Effective mass along ∇z from the ground state's density, in a tetragonal lattice with space group P4₂/nnm

In the infinite continuum, H = −∇² + (∇²√ρ)/√ρ has ground state √ρ, where

ρ = 1 − 0.35 C₁ + 0.8 C₂
C₁ = sin x sin z − sin y sin z
C₂ = cos x cos y cos z

The coordinates are the phases of the reciprocal basis vectors, in which ∇² = ∂x² + ∂y² + 0.75∂z². For small k along ∇z the lowest band is φ|k|². Bound φ = m/m*, which is also a mean-field condensate's superfluid fraction at this density.

Bounds are rounded outwards (lower ones down, upper ones up). Percentages come from the printed numbers.

For periodic u, the state √ρ exp(iκ(z + u)) has energy κ²J, where J = ⟨ρ|∇(z + u)|²⟩ is a mean over the cell. The best u is exact to order κ², so φ = min J/0.75. Subdividing the cell proves 0.19 ≤ ρ ≤ 1.81, so φ ≥ 0.19. By Cauchy–Schwarz, any conserved current also gives a lower bound. A uniform one gives φ ≥ 1/⟨1/ρ⟩ ≥ 0.82, and straight streamlines (Leggett) the mean of each line's harmonic mean, φ ≥ 0.83. At fixed z, ρ averages to 1, so no u(z) improves on φ ≤ 1.

Any u has a residual r = ∇·ρ∇(z + u), and correcting it would lower J by exactly ⟨r (−∇·ρ∇)⁻¹ r⟩. Replacing ρ there by its extremes puts the minimum between J − R/0.19 and J − R/1.81, where R = ⟨r (−∇²)⁻¹ r⟩. These eight waves are needed, with −∇²f = tf:

wave | t | mean square
f₁ = sin x cos z − sin y cos z | 1.75 | 1/2
f₂ = cos x cos y sin z | 2.75 | 1/8
f₃ = sin 2z | 3 | 1/2
f₄ = sin 2x cos y − cos x sin 2y | 5 | 1/2
f₅ = sin x sin y sin 2z | 5 | 1/8
f₆ = cos 2x sin 2z + cos 2y sin 2z | 7 | 1/2
f₇ = sin 2x cos y cos 2z − cos x sin 2y cos 2z | 8 | 1/4
f₈ = cos 2x cos 2y sin 2z | 11 | 1/8

∇z·∇C₁ = 0.75 f₁ and ∇z·∇C₂ = −0.75 f₂. So u = 0 has r = −0.2625 f₁ − 0.6 f₂ and R = 0.2625²×(1/2)/1.75 + 0.6²×(1/8)/2.75 ≈ 0.03605, giving 0.747 ≤ φ ≤ 0.974, which gains nothing from below. Next vary u in f₁ and f₂.

−∇·(C₁∇f₁) = (3/4) f₃ − (5/2) f₅ − (7/8) f₆
−∇·(C₂∇f₁) = (1/2) f₄ + (7/8) f₇
−∇·(C₁∇f₂) = (3/4) f₄ − (9/8) f₇
−∇·(C₂∇f₂) = (3/16) f₃ + (7/16) f₆ + (11/16) f₈

With coefficients c₁ and c₂, J = 0.75 + 0.2625 c₁ + 0.15 c₂ + 0.875 c₁² + 0.34375 c₂². Near its minimum, u = −0.15 f₁ − 0.22 f₂ has J ≈ 0.7140 and
r = 0.005 f₂ − 0.006375 f₃ + 0.00225 f₄ + 0.13125 f₅ + 0.1229375 f₆ + 0.191625 f₇ + 0.121 f₈.
Then R ≈ 0.00283 (its largest parts being 41% from f₇, 38% from f₆ and 15% from f₅), so 0.932 ≤ φ ≤ 0.950. The best u has the symmetry of ∇z·∇ρ, and all such waves up to a cutoff give:

symmetrized waves in u | J/0.75 ≤ | φ ≥ | φ ≤ | width/(1 − φ) | time
2 with t ≤ 2.75 | 0.952 | 0.932 | 0.950 | 34% | 0.9 ms
5 with t ≤ 5 | 0.952 | 0.934 | 0.950 | 30% | 0.7 ms
11 with t ≤ 8.75 | 0.9481 | 0.9446 | 0.9478 | 6.1% | 2 ms
25 with t ≤ 16.75 | 0.94740 | 0.94685 | 0.94735 | 0.95% | 0.9 ms
58 with t ≤ 29 | 0.947284 | 0.947185 | 0.947273 | 0.17% | 4 ms
128 with t ≤ 52 | 0.9472590 | 0.9472517 | 0.9472582 | 0.012% | 3 ms
283 with t ≤ 89 | 0.94725700 | 0.94725662 | 0.94725696 | 0.00064% | 11 ms

So 1.05567975 ≤ m*/m ≤ 1.05568014. Second order in ρ − 1 gives 1 − 0.03605/0.75, which is provably too high, by about 8.9% of 1 − φ. Along ∇x, φ lies in [0.9493, 0.9494], so that direction is lighter.

Changing the modulation gives:

ρ | second order | certified φ
1 − 0.175 C₁ + 0.4 C₂ | 0.9880 | [0.9877, 0.9878]
1 + 0.8 C₂ | 0.9782 | [0.9769, 0.9770]
1 − 0.35 C₁ | 0.9738 | [0.9724, 0.9725]